Freezing one spin at a time: a lower bound for an acyclic C₁₁H₁₃ anion in the Hubbard model

The neutral parent is C₁₁H₁₃, with the SMILES [CH2]C(=C)C=C(C=C)C=CC=C. Its 11 carbons, numbered in that order, have one π orbital each, and the 10 bonds are 1–2–3, 4–5–6–7, 8–9–10–11, 2–4 and 5–8. The Hamiltonian is H = −t Σ hᵢⱼ + U Σ nᵢ↑nᵢ↓, where hᵢⱼ = Σσ (c†ᵢσ cⱼσ + h.c.) hops along a bond. Here t = 1 and U = 4, so energies are in units of t.

We bound E₀, the lowest energy of this finite lattice model with 12 π electrons, from below using only 11×11 matrices.

Bounds are rounded outwards (lower ones down, upper ones up), unless marked “about”. Gaps and percentages come from the printed numbers.

The Hückel levels are ±2.109, ±1.672, ±1.414, ±0.794, ±0.357 and 0, so 12 free electrons close a shell below a gap of 0.357. Minimizing the one-body part and the interaction separately gives about −8.69. From above, the best determinant found, with Sᶻ = 1, gives −1.504 and a Lanczos vector of spin 1 over 213,444 determinants gives E₀ ≤ −2.854, a correlation energy of 1.350.

Every multiplet has a state with six electrons of each spin. Write H = H↑ + H↓, where H↑ has the up spins' one-body terms and half of the interaction. The down electrons don't move in H↑ (a Falicov–Kimball model), so its minimum is found by freezing them on six atoms, raising those by 2, and filling the lowest six levels. H↓ has the same minimum. There are 462 patterns, in 336 symmetry classes, and all were bounded in interval arithmetic in 0.03 s. These are the lowest eight and the highest two. A bond is cut if just one of its ends holds a frozen electron.

frozen on | equivalent patterns | bonds cut | moving electrons there | energy ≥
{2, 5, 7, 9, 10, 11} | 1 | 8 | 1.68 | −2.0001
{2, 5, 6, 7, 9, 11} | 1 | 8 | 1.69 | −1.9825
{2, 4, 5, 6, 8, 10} | 1 | 6 | 1.65 | −1.9462
{2, 5, 7, 8, 9, 10} | 1 | 7 | 1.67 | −1.9426
{2, 5, 7, 8, 9, 11} | 1 | 8 | 1.70 | −1.9384
{2, 5, 6, 7, 8, 10} | 1 | 7 | 1.65 | −1.8985
{2, 4, 5, 7, 8, 10} | 1 | 7 | 1.68 | −1.8938
{2, 5, 6, 8, 9, 11} | 1 | 7 | 1.67 | −1.8892
{1, 3, 6, 7, 10, 11} | 1 | 4 | 2.06 | −0.9937
{1, 2, 3, 4, 10, 11} | 1 | 2 | 1.89 | −0.9714

With {2, 5, 7, 9, 10, 11} frozen, the filled levels are −1.317, −0.872, −0.456, −0.099, 0 and 0.744, and the next is 2.065. Before rounding, the filled levels add up to the table's first energy, so E₀ ≥ 2×(−2.0001) = −4.0002. That closes 80% of the distance from −8.69 to the upper bound and leaves 85% of the correlation energy.

Nothing yet makes the frozen and the moving electrons share one density, as the two spins do at Sᶻ = 0 in any multiplet. Adding Σ wᵢ(nᵢ↑ − nᵢ↓) to H↑ and subtracting it from H↓ leaves H unchanged, and keeps the halves mirror images. A moving electron now pays wᵢ and a frozen one −wᵢ. The table gives mean densities per spin and atom for the pattern above, each rounded on its own, and tuned values of w, with w₁ = 0.

equivalent atoms | frozen | moving | trial state | w
1, 3 | 0 | 0.91 | 0.52 | 0
2 | 1 | 0.24 | 0.54 | −0.2
4 | 0 | 0.85 | 0.58 | −0.07
5 | 1 | 0.22 | 0.59 | −0.17
6 | 0 | 0.81 | 0.53 | −0.14
7 | 1 | 0.12 | 0.53 | −0.07
8 | 0 | 0.83 | 0.56 | −0.11
9 | 1 | 0.26 | 0.56 | −0.12
10 | 1 | 0.51 | 0.53 | −0.15
11 | 1 | 0.31 | 0.53 | −0.05

lowest patterns now | bonds cut | filled levels' sum ≥ | Σw over the pattern | energy ≥
{1, 4, 6, 8, 10, 11} | 8 | −2.2618 | −0.52 | −1.7418
{1, 2, 4, 6, 8, 10} | 8 | −2.4110 | −0.67 | −1.7410
{1, 4, 6, 8, 9, 10} | 7 | −2.3289 | −0.59 | −1.7389
{1, 4, 6, 8, 9, 11} | 8 | −2.2256 | −0.49 | −1.7356
{1, 2, 3, 5, 7, 10} | 7 | −2.3249 | −0.59 | −1.7349
{1, 4, 5, 6, 8, 10} | 6 | −2.3738 | −0.64 | −1.7338

So E₀ ≥ 2×(−1.7418) = −3.4836, and the gap shrinks by 45%, to 47% of the correlation energy. For other U and electron numbers N the same steps give:

U | N | a lowest pattern at w = 0 | bonds cut | E₀ ≥ | with tuned w | E₀ ≤ (determinant)
−4 | 12 | {1, 3, 4, 6, 8, 10} | 10 | −30.706 | −30.500 | −28.657
0.5 | 12 | {2, 5, 7, 9, 10, 11} | 8 | −11.268 | −11.107 | −11.007
2 | 12 | {2, 5, 7, 9, 10, 11} | 8 | −7.723 | −7.293 | −6.293
8 | 12 | {2, 4, 5, 6, 8, 10} | 6 | 1.782 | 2.273 | 4.504
16 | 12 | {2, 4, 5, 6, 8, 10} | 6 | 10.951 | 11.438 | 13.390
4 | 10 | {1, 3, 4, 6, 8} | 8 | −8.001 | −7.484 | −5.504
4 | 14 | {2, 5, 6, 7, 8, 9, 10} | 5 | 2.347 | 3.286 | 5.164